Three different atoms in a one-dimensional trap

Atoms A, B and C of masses 3, 1 and 3 move on a continuous line, each in a harmonic trap with ħ = ω = 1. Pairs repel by gδ(x − x′), with g(AB) = 0.5, g(AC) = 2 and g(BC) = 10. E is the second level of odd parity of the internal motion, without the centre of mass's ½.

Bounds are rounded outwards (lower ones down, upper ones up). Gaps come from the printed numbers.

In mass-scaled coordinates this is a plane oscillator, where a pair of reduced mass μ makes a δ line of strength γ = g√μ: 0.5√(3/4) = 0.43301 for AB, 2√(3/2) = 2.4495 for AC and 10√(3/4) = 8.6603 for BC. Each ordering fills a wedge of angle φ, with cos²φ = (3/4) × (3/2)/3² = 1/8 (69.295°) for BAC, cos²φ = (3/4) × (3/4)/1² = 9/16 (41.410°) for ABC and cos²φ = (3/2) × (3/4)/3² = 1/8 (69.295°) for ACB. Free levels are 2, 2, 4, 4, 4, 4, 6, 6, …, and hard cores on all three pairs give 1 + 180°/69.295° in ACB, so 2 ≤ E ≤ 3.598.

In the free states with (1, 0) and (0, 1) quanta along and across AB, √π V = 0.43301 × [[1, 0], [0, 0]] + 2.4495 × [[1/8, 0.3307], [0.3307, 7/8]] + 8.6603 × [[9/16, −0.4961], [−0.4961, 7/16]] ≈ [[5.611, −3.486], [−3.486, 5.932]], with eigenvalues 2.282 and 9.261, so first order estimates 2 + 9.261/√π = 7.225, beyond even the hard-core value.

Weinstein weakens each line by letting it act on only n Hermite modes. With G their free resolvent, each negative eigenvalue of 1/γ + G(ε) is a level lifted above ε. Take ε = 3.19 and the mode x exp(−x²/2), which leaves 1.69 for the motion across. On one line G = Γ(−0.595)/2Γ(−0.095) = 0.1642. Between lines whose directions differ by θ, √π G = Σⱼ C(2j, j) 4⁻ʲ cos²ʲ⁻¹θ (cos²θ − 2j sin²θ)/(2j + 2 − ε):
AB and AC, θ = 69.295°: √(1/8) × [−1/1.19 − (13/16)/0.81 − (81/512)/2.81 − (205/8192)/4.81 − 0.00367/6.81 + …], so the whole series gives G = −0.3801
AB and BC, θ = 41.410°: √(9/16) × [−1/1.19 − (5/32)/0.81 − (513/2048)/2.81 − 0.204/4.81 − 0.143/6.81 + …], so G = −0.5112
AC and BC, θ = 180° − 69.295°: −√(1/8) × [−1/1.19 − (13/16)/0.81 − (81/512)/2.81 − (205/8192)/4.81 − 0.00367/6.81 + …], so G = 0.3801.
On AB, AC and BC, 1/γ + G = [[2.3094 + 0.1642, −0.3801, −0.5112], [−0.3801, 0.4082 + 0.1642, 0.3801], [−0.5112, 0.3801, 0.1155 + 0.1642]], with eigenvalues −0.0021, 0.642 and 2.69. Of two free levels under 3.19, one can stay, so E ≥ 3.19. At 3.24, [[2.518, −0.387, −0.503], [−0.387, 0.617, 0.387], [−0.503, 0.387, 0.324]] lifts zero of two, too few.

Rayleigh–Ritz with polynomials in each wedge's polar coordinates gives upper bounds. Gaps are relative to the shift from 2, about 1.24.
n | trial functions | lower | upper | gap | time
1 | hard cores | 3.19 | 3.60 | 33% | 70 ms
2 | 18 | 3.238 | 3.252 | 1.1% | 80 ms
4 | 60 | 3.24134 | 3.24173 | 0.031% | 90 ms
8 | 126 | 3.241654 | 3.241705 | 0.0041% | 0.16 s
16 | 270 | 3.2416961 | 3.2417038 | 0.00062% | 0.33 s
32 | 432 | 3.2417024 | 3.2417038 | 0.00011% | 0.79 s
So 3.2417024 ≤ E ≤ 3.2417038. Eight modes give 3.206 without AB (whose trial ⟨V⟩ is 0.036), 3.037 without AC (whose trial ⟨V⟩ is 0.150) and 2.702 without BC (whose trial ⟨V⟩ is 0.121).

The same methods enclose the other low levels of this symmetry.
level | free | bounds (lower at n = 8) | all cores hard
lowest | 2 | [2.640058, 2.640094] | 1 + 180°/69.295° ≈ 3.598 in BAC
third | 4 | [4.219832, 4.219838] | 1 + 180°/41.410° ≈ 5.347 in ABC
fourth | 4 | [4.57935, 4.57946] | 3 + 180°/69.295° ≈ 5.598 in BAC
fifth | 4 | [5.18476, 5.18497] | 3 + 180°/69.295° ≈ 5.598 in ACB
sixth | 4 | [5.375164, 5.375169] | 1 + 360°/69.295° ≈ 6.195 in BAC

Scaling all couplings:
g(AB), g(AC), g(BC) | lower at n = 16 | upper
0.05, 0.2, 1 | 2.3976775 | 2.3976779
0.25, 1, 5 | 2.9971761 | 2.9971808
1, 4, 20 | 3.4117381 | 3.4117475
5, 20, 100 | 3.5615013 | 3.5615113